A wire network of eight cells at flux 3/10 per square

· 1 · ·
2 3 4 ·
5 6 4 7
8 · · ·

Equal digits mark the unit squares of one cell, and thin wires follow the cells' outlines. With f = 3/10 flux quanta per square, bound the lowest eigenvalue λ of (−i d/ds − a)², where a is the vector potential along a wire and junctions are Kirchhoff. In a superconductor, λ sets the Little–Parks shift of Tc.

Bounds are rounded outwards (lower ones down, upper ones up). Percentages come from the printed bounds.

From the picture's lower left corner, the junctions are at A(1, 3), B(2, 3), C(0, 2), D(1, 2), E(2, 2), F(3, 2), G(0, 1), H(1, 1), I(2, 1), J(3, 1). A ring of length P whose flux is δ from an integer costs at least (2πδ/P)². Share out each wire's kinetic energy among rings:

cells enclosed | wires | P | flux | level | share | share×level ≥
1 | AB AB′ | 4 | 3/10 | 9π²/400 | 1/2 | 0.111
2 | AC AD CD | 4 | 3/10 | 9π²/400 | 3/10 | 0.066
4 | BE BF EI FJ IJ | 6 | 3/5 | 4π²/225 | 1/2 | 0.087
6 | DE DH EI HI | 4 | 3/10 | 9π²/400 | 1/5 | 0.044
7 | FJ FJ′ | 4 | 3/10 | 9π²/400 | 2/5 | 0.088
8 | GH GH′ | 4 | 3/10 | 9π²/400 | 2/5 | 0.088
1, 3 | AB′ AD BE DE | 6 | 3/5 | 4π²/225 | 1/10 | 0.017
2, 3 | AB AC BE CD DE | 6 | 3/5 | 4π²/225 | 1/10 | 0.017
2, 5 | AC AD CG DH GH | 6 | 3/5 | 4π²/225 | 1/5 | 0.035
5, 6 | CD CG DE EI GH HI | 6 | 3/5 | 4π²/225 | 1/5 | 0.035
5, 8 | CD CG DH GH′ | 6 | 3/5 | 4π²/225 | 1/5 | 0.035
3, 4, 6, 7 | AB AD BF DH FJ′ HI IJ | 10 | 3/2 | π²/100 | 3/10 | 0.029
4, 5, 6, 7 | BE BF CD CG DE FJ′ GH HI IJ | 12 | 3/2 | π²/144 | 1/5 | 0.013
2, 3, 5, 6, 8 | AB AC BE CG EI GH′ HI | 10 | 3/2 | π²/100 | 1/10 | 0.009

No wire's shares may exceed 1 in all, and each wire collects share×level from every ring through it. The phase θ is for later.

wire | cells beside it | ℓ | θ = 2πf∫x dy | share used | cost per probability
AB | 1, 3 | 1 | 0 | 1 | 0.111 + 0.017 + 0.029 + 0.009 = 0.166
AB′ | 1 | 3 | −3π/5 | 3/5 | 0.111 + 0.017 = 0.128
AC | 2 | 2 | 0 | 7/10 | 0.066 + 0.017 + 0.035 + 0.009 = 0.127
AD | 2, 3 | 1 | −3π/5 | 9/10 | 0.066 + 0.017 + 0.035 + 0.029 = 0.147
BE | 3, 4 | 1 | −6π/5 | 1 | 0.087 + 0.017 + 0.017 + 0.013 + 0.009 = 0.143
BF | 4 | 2 | −9π/5 | 1 | 0.087 + 0.029 + 0.013 = 0.129
CD | 2, 5 | 1 | 0 | 1 | 0.066 + 0.017 + 0.035 + 0.035 + 0.013 = 0.166
CG | 5 | 1 | 0 | 9/10 | 0.035 + 0.035 + 0.035 + 0.013 + 0.009 = 0.127
DE | 3, 6 | 1 | 0 | 4/5 | 0.044 + 0.017 + 0.017 + 0.035 + 0.013 = 0.126
DH | 5, 6 | 1 | −3π/5 | 9/10 | 0.044 + 0.035 + 0.035 + 0.029 = 0.143
EI | 4, 6 | 1 | −6π/5 | 1 | 0.087 + 0.044 + 0.035 + 0.009 = 0.175
FJ | 4, 7 | 1 | −9π/5 | 9/10 | 0.087 + 0.088 = 0.175
FJ′ | 7 | 3 | −12π/5 | 9/10 | 0.088 + 0.029 + 0.013 = 0.130
GH | 5, 8 | 1 | 0 | 1 | 0.088 + 0.035 + 0.035 + 0.013 = 0.171
GH′ | 8 | 3 | 3π/5 | 7/10 | 0.088 + 0.035 + 0.009 = 0.132
HI | 6 | 1 | 0 | 1 | 0.044 + 0.035 + 0.029 + 0.013 + 0.009 = 0.130
IJ | 4 | 1 | 0 | 1 | 0.087 + 0.029 + 0.013 = 0.129

The cheapest wire bounds the whole, so λ ≥ 0.126, set by DE. From above, London's trial state has constant modulus. If its phase winds (0, 0, 0, 1, 1, 0, 0, 0) times around the cells, its loop currents 2πj obey Kirchhoff's equations, with lengths as resistances and winding − flux as the source:

4j₁ − j₃ = −3/10
4j₂ − j₃ − j₅ = −3/10
−j₁ − j₂ + 4j₃ − j₄ − j₆ = −3/10
−j₃ + 6j₄ − j₆ − j₇ = 1 − 3/5
−j₂ + 4j₅ − j₆ − j₈ = 1 − 3/10
−j₃ − j₄ − j₅ + 4j₆ = −3/10
−j₄ + 4j₇ = −3/10
−j₅ + 4j₈ = −3/10

Thus j ≈ (−0.10850, −0.07671, −0.13399, 0.02078, 0.12714, −0.07152, −0.06980, −0.04322), and Σj×(right side) ≈ 0.24843. Times 4π², over the total length 25, this gives λ ≤ 0.3924. The windings (0, 1, 0, 1, 0, 0, 0, 0) give the next-lowest value, 0.4257.

Solving on each wire gives an exact count. The levels below k² number Σ⌊kℓ/π⌋ plus the negative pivots of the Hermitian matrix with diagonal Σ cot kℓ and off-diagonals −Σexp(iθ)/sin kℓ.

Here every kℓ is below π, so only the pivots count.

k | pivots, A to J | count
0.5212 | 4.07, 3.14, 3.64, 4.68, 3.46, 1.73, 2.12, 3.17, 2.96, 0.0012 | 0
0.5213 | 4.07, 3.14, 3.64, 4.68, 3.46, 1.73, 2.12, 3.17, 2.96, −0.00096 | 1

The count gives 0.27164 ≤ λ ≤ 0.27176. The rings reach 46% of that upper bound, and London's exceeds it by 44%.

The three methods at this and other fields:

flux f | rings' bound, best shares | λ | London's bound | windings
1/16 | 0.0227 | 0.0360 to 0.0361 | 0.0363 | (0, 0, 0, 0, 0, 0, 0, 0)
1/8 | 0.0670 | 0.139 to 0.140 | 0.146 | (0, 0, 0, 0, 0, 0, 0, 0)
3/16 | 0.0979 | 0.185 to 0.186 | 0.233 | (0, 0, 0, 1, 0, 0, 0, 0)
1/4 | 0.123 | 0.239 to 0.240 | 0.350 | (0, 0, 0, 1, 0, 0, 0, 0)
3/10 | 0.135 | 0.27164 to 0.27176 | 0.393 | (0, 0, 0, 1, 1, 0, 0, 0)
3/8 | 0.118 | 0.320 to 0.321 | 0.434 | (0, 0, 1, 1, 1, 0, 0, 0)
1/2 | 0.154 | 0.384 to 0.385 | 0.513 | (0, 0, 1, 1, 1, 0, 1, 0)